Two qubits with YY coupling, and two modes with longitudinal and transverse coupling

With Pauli matrices X, Y, Z and untruncated oscillators a and b, in units of a's quantum,
H = 0.5Z₁ + Z₂ + Y₁Y₂ + a†a + 0.5b†b + 0.6Z₁(a + a†) + 0.3(X₁ + X₂)(b + b†).
Bound the ground energy E from below, by sums of squares and by constraints on the ground state's moments.

Bounds are rounded outwards (lower ones down, upper ones up). Gaps and percentages come from the printed numbers, unless stated otherwise.

H is real and commutes with Z₁Z₂(−1)^(b†b). A Ritz state with up to 10 quanta gives E ≤ −2.17612783, which is S ≈ 0.373 below the uncoupled level at −1.803. Dropping the squares A†A with A = 0.6Z₁ + a and 0.5A†A with A = 0.6(X₁ + X₂) + b leaves −0.72 + 0.5Z₁ + Z₂ − 0.36X₁X₂ + Y₁Y₂, so E ≥ −2.7448, a gap of 1.5 S.

Any other squares A†A may be dropped too, if what remains acts on the qubits alone. Letting A combine a, a†, b, b† and qubit operators of the same symmetry gives −2.2064, closing 95% of that gap. Further terms in A, the best pair first, with the runners-up in brackets:
iY₁b and iY₁b†: −2.1934, 97% closed (in their place, the pair with iY₁a would reach about −2.1934 and that with X₁Z₂b −2.1947).
Z₁a and Z₁a†: −2.1811, 99% closed (in their place, the pair with Z₁Z₂a would reach about −2.1844 and that with X₁b −2.1851).
X₁Z₂b and X₁Z₂b†: −2.1776, 99.7% closed (in their place, the pair with iY₂b would reach about −2.1781 and that with Z₁Z₂b −2.1781).

Pruned and rounded, such a certificate is H = R + Σ Qᵢⱼvᵢ†vⱼ, with Q positive semidefinite and given by its lower triangle:
v = (Z₁, X₁X₂, iX₁Y₂, iY₁X₂, Y₁Y₂, a, a†),
Q = [0.493; 0.108, 0.091; −0.17, −0.096, 0.112; −0.239, −0.135, 0.156, 0.22; −0.13, −0.108, 0.115, 0.162, 0.13; 0.54, −0.041, −0.045, −0.063, 0.049, 0.98; 0.06, 0.041, −0.045, −0.063, −0.049, 0, 0.02].
v = (X₁, X₂, iY₂, iY₁Z₂, b, b†),
Q = [0.212; 0.239, 0.296; −0.193, −0.242, 0.2; 0.263, 0.33, −0.271, 0.37; 0.203, 0.159, −0.118, 0.161, 0.414; 0.097, 0.141, −0.118, 0.161, 0, 0.086].
Expanding reproduces H's terms with oscillators, for example:
Z₁a: 0.54 + 0.06 = 0.6
X₁b: 0.203 + 0.097 = 0.3
X₂b: 0.159 + 0.141 = 0.3
a†a: 0.98 + 0.02 = 1
b†b: 0.414 + 0.086 = 0.5
iY₂b: 0.118 − 0.118 = 0
X₁X₂a: −0.041 + 0.041 = 0
iX₁Y₂a: 0.045 − 0.045 = 0
iY₁X₂a: 0.063 − 0.063 = 0
Y₁Y₂a: 0.049 − 0.049 = 0
What remains is R = −2.23 − 0.002Z₁Z₂, whose lowest eigenvalue gives E ≥ −2.232. This short version closes 90% of the first gap.

Allowing every A that is linear in the oscillators is the same as minimizing ⟨H⟩ over moments of degree 2 with all ⟨A†A⟩ ≥ 0, and gives −2.176214. An eigenstate also has ⟨[H, O]⟩ = 0, which that optimum violates. Of the most violated cases, these four gain most, with shares from unrounded bounds:
[H, X₁X₂a] = 0.6iY₁X₂ − X₁X₂a + 2iX₁Y₂a + iY₁X₂a + 1.2i(Y₁X₂a² + Y₁X₂a†a) has the mean −0.0014. Imposed alone, it closes under 1% of what is left.
[H, Z₁a] = −0.6 − Z₁a + 2iX₁Y₂a − 0.6i(Y₁ab + Y₁b†a) has the mean 7.6e-4. Imposed alone, it closes under 1% of what is left.
[H, iY₁X₂a] = 0.6X₁X₂ + 2Z₂a + X₁X₂a − iY₁X₂a − 2Y₁Y₂a + 1.2(X₁X₂a² + X₁X₂a†a) − 0.6(Z₁X₂ab + Z₁X₂b†a) has the mean 0.0015. Imposed alone, it closes under 1% of what is left.
[H, X₂ab] = −0.3a − 0.3X₁X₂a − 0.6Z₁X₂b − 1.5X₂ab + 2iY₂ab − 2iY₁Z₂ab has the mean 8.6e-4. Imposed alone, it closes under 1% of what is left.
A ground state has ⟨O†[H, O]⟩ ≥ 0 as well, since O cannot lower its energy. The cases that limit the fourth moments are
O = a²: ⟨1.2Z₁a†²a + 2a†²a²⟩ ≤ 0.
O = ab: ⟨0.3(X₁a†b†a + X₂a†b†a) + 0.6Z₁a†b†b + 1.5a†b†ab⟩ ≤ 0.
O = b²: ⟨0.6(X₁b†²b + X₂b†²b) + b†²b²⟩ ≤ 0.

In the table O runs over the products whose commutator fits the degree, and ⟨Oᵢ†[H, Oⱼ]⟩ is a positive matrix.
constraints | moments | lower bound | gap/S | time
degree 2: squares | 65 | −2.176214 | 2.3e-4 | 20 ms
and [H, O] | 65 | −2.176174 | 1.2e-4 | 20 ms
and O†[H, O] | 65 | −2.176174 | 1.2e-4 | 40 ms
degree 4: squares alone | 291 | −2.176213 | 2.3e-4 | 0.2 s
and O†[H, O] for O = a², ab, b² | 291 | −2.176139 | 3.0e-5 | 0.2 s
and [H, O] | 291 | −2.1761329 | 1.4e-5 | 0.2 s
and O†[H, O] | 291 | −2.17612784* | 2.7e-8 | 0.9 s
*Proved, but the solver was too inaccurate to tell whether these constraints give more.
Squares of degree 4 alone gain nothing beyond numerical accuracy, as their quartic terms cannot cancel. The solver's residuals are bounded with the ground state's ‖aᵏψ‖ ≤ 0.6ᵏ and ‖bᵏψ‖ ≤ 1.2ᵏ, which follow from taking those powers for O. Maximizing ⟨H⟩ under the last row's constraints gives E ≤ −2.1761277 with no trial state.

With ⟨H⟩ held below the Ritz bound, the sixth row encloses these moments of the equal mixture of ground states:
moment | first row's optimum (uncertified) | proved
⟨Z₁⟩ | −0.841 | [−0.8412, −0.8410]
⟨Z₂⟩ | −0.854 | [−0.8541, −0.8539]
⟨Y₁Y₂⟩ | −0.429 | [−0.4287, −0.4286]
⟨Z₁a⟩ | −0.468 | [−0.4683, −0.4681]
⟨X₁b⟩ | −0.179 | [−0.1788, −0.1786]
⟨X₂b⟩ | −0.171 | [−0.1712, −0.1711]
⟨a²⟩ | 0.281 | [0.2809, 0.2810]
⟨a†a⟩ | 0.263 | [0.2627, 0.2628]
⟨b†b⟩ | 0.073 | [0.0721, 0.0723]